Frustrated array of π junctions at offset charge 1/2 on the pyrochlore lattice: moment bootstrap

On the infinite pyrochlore lattice (corner-sharing tetrahedra), each site has a phase θ and an integer charge n = −i∂/∂θ. A site has 6 neighbours. With ν = n − 1/2 and θ_ij = θ_i − θ_j,
H = ½ Σ ν_i² + ¼ Σ_⟨ij⟩ cos θ_ij.
Bound the ground-state energy per site, e.

Bounds and proved ranges are rounded outwards (lower ends down, upper ends up). Gaps come from the rounded bounds.

A first lower bound is an uncertainty relation. Let C + iS = −¼ Σ_j exp i(θ − θ_j) around a site, so that C² + S² ≤ 9/4. For A = ν − i(1/2)S, A†A ≥ 0 reads ν² ≥ ½C − ¼S². A site's energy is at least ½ν² − ½C ≥ (1/8)C² − ¼C − 9/32, so e ≥ −13/32. Using instead ν² ≥ 1/4 and C ≤ 3/2 gives −5/8.

Trial states give the upper bounds 0.0457 from a mean-field product with ⟨n⟩ = 0.50 and |⟨exp iθ⟩| = 0.62; 0.0314 from a product of clusters of 4 sites.

The bootstrap works with the moments of a large periodic lattice's ground state, which stays a ground state when averaged over the space group, complex conjugation, the global phase and (θ, ν) → (−θ, −ν). Let 1 be a neighbour of site 0, with a prime for another such neighbour, and average over the choices. Products are Weyl-ordered. Then
e = ½⟨ν²⟩ + ¾⟨cos(θ₀ − θ₁)⟩.
Minimizing this under constraints that the ground state obeys gives a lower bound. For any operators O, the matrix ⟨O†O′⟩ is positive (positivity), and ⟨[H, O]⟩ = 0 (stationarity). As no O can lower the energy, the matrix G(O, O′) = ½⟨O†[H, O′] + O′†[H, O]⟩ is positive too (stability). For example,
⟨[H, ν₀ exp i(θ₀ − θ₁)]⟩ = 1/8 + (5/8)⟨cos(θ₁ − θ₁′)⟩ − ⟨ν₀ν₁ cos(θ₀ − θ₁)⟩ + ⟨ν₀² cos(θ₀ − θ₁)⟩ − (1/8)⟨cos(2θ₀ − 2θ₁)⟩ − (5/8)⟨cos(2θ₀ − θ₁ − θ₁′)⟩ = 0
G(ν, ν) = −¾⟨cos(θ₀ − θ₁)⟩
G(exp(iθ), exp(iθ)) = 1/2
G(ν exp(iθ), ν exp(iθ)) = 1/8 + (3/2)⟨ν²⟩ − ¾⟨cos(θ₀ − θ₁)⟩
G(exp(iθ), ν exp(iθ)) = 1/4 + ⟨ν²⟩

The first rung is positivity for the operators 1, ν₀, and ν_j and exp ±iθ_0j for the 6 neighbours j of site 0. Later rungs add stationarity and stability, which grow with the moments in use, and these groups of operators (not counting any that the first rung has):
phases (25 operators): exp iθ within two steps
far (66 operators): ν and exp iθ_ij on bonds with an end within one step
two-step (66 operators): exp iθ_ik for two-step paths ijk that contain site 0
doubles (12 operators): exp 2iθ_ij on bonds at site 0
kicks (38 operators): exp iθ_i times 1, ν_i, ν_j or exp iθ_ij on the same bonds
currents (24 operators): ν_i exp ±iθ_ij there
integers: ⟨O†N(N − 1)O′⟩ is positive for phase factors O, as N = n₀ or n₀ + n_j is a whole number
Each dual certificate is checked in interval arithmetic. Its residual is controlled by a priori bounds from ⟨ν²⟩ ≤ 1.8, which holds because e is at most the energy of n = 0.

Each row keeps the earlier constraints. Where there was a choice, the first column shows the gap that each candidate would leave, and the best was taken. Gaps to 0.0314 are relative to the best trial state's gain over the state n = 0, which is 1/8 − 0.0314 = 0.0936.
gap if added | added | moments | largest matrix | e ≥ | gap | seconds (other candidates excluded)
– | first rung | 11 | 20 | −0.1154 | 157% | 0.02
phases 157%, far 153%, two-step 137%, doubles 157%, kicks 117%, currents 118%, integers 115%, stationarity 157%, stability 157% | integers | 65 | 20 | −0.0764 | 115% | 0.03
phases 115%, far 112%, two-step 100%, doubles 115%, kicks 74%, currents 82%, stationarity 115%, stability 115% | kicks | 77 | 38 | −0.0380 | 74% | 0.05
phases 74%, far 74%, two-step 74%, doubles 74%, currents 71%, stationarity 68%, stability 68% | stability | 162 | 38 | −0.0318 | 68% | 0.2
phases 67%, far 66%, two-step 67%, doubles 68%, currents 59%, stationarity 59% | currents | 162 | 44 | −0.0234 | 59% | 0.3
phases 59%, far 56%, two-step 56%, doubles 57%, stationarity 55% | stationarity | 162 | 44 | −0.0201 | 55% | 0.2
phases 55%, far 53%, two-step 53%, doubles 54% | two-step | 545 | 110 | −0.0179 | 53% | 1
phases 53%, far 52%, doubles 52% | doubles | 595 | 122 | −0.0175 | 52% | 2
phases 52%, far 52% | far | 858 | 176 | −0.0171 | 52% | 4
– | phases | 902 | 176 | −0.0171 | 52% | 6
The last rung has 70 stationarity equations. Its gap is 109% without integers, 63% without stability, 58% without currents, 57% without kicks, 53% without stationarity, 53% without two-step and still 52% without any one of doubles, far or phases.

Some optimal moments of the first and last rungs follow. They are uncertified, and quantities at an optimum use their unrounded values. Extremizing a moment on the last rung, with the energy held below the best trial state's, proves a range for it. A dash marks a first-rung moment that isn't in e, or a range that wasn't calculated.
moment | first rung | last rung | proved range
⟨ν²⟩ | 0.09 | 0.27 | 0.25 to 0.39
⟨cos(θ₀ − θ₁)⟩ | −0.213 | −0.202 | −0.215 to −0.129
⟨ν₀ν₁⟩ | – | −0.04 | −0.10 to 0.19
⟨cos(2θ₀ − 2θ₁)⟩ | – | 0.102 | –
At the last optimum, G(exp(iθ), ν exp(iθ))² ≤ G(exp(iθ), exp(iθ)) G(ν exp(iθ), ν exp(iθ)) reads 0.520² ≤ 0.500 × 0.681. In all, −0.0171 ≤ e ≤ 0.0314.

With integers, kicks, stability, currents and stationarity added, at other Josephson couplings:
factor | e ≥ | trial state's e | ⟨ν²⟩
1/4 | 0.093 | 0.106 | 0.250 to 0.279
1/2 | 0.058 | 0.083 | 0.252 to 0.313
2 | −0.20 | −0.09 | 0.26 to 0.53
4 | −0.58 | −0.40 | 0.28 to 0.72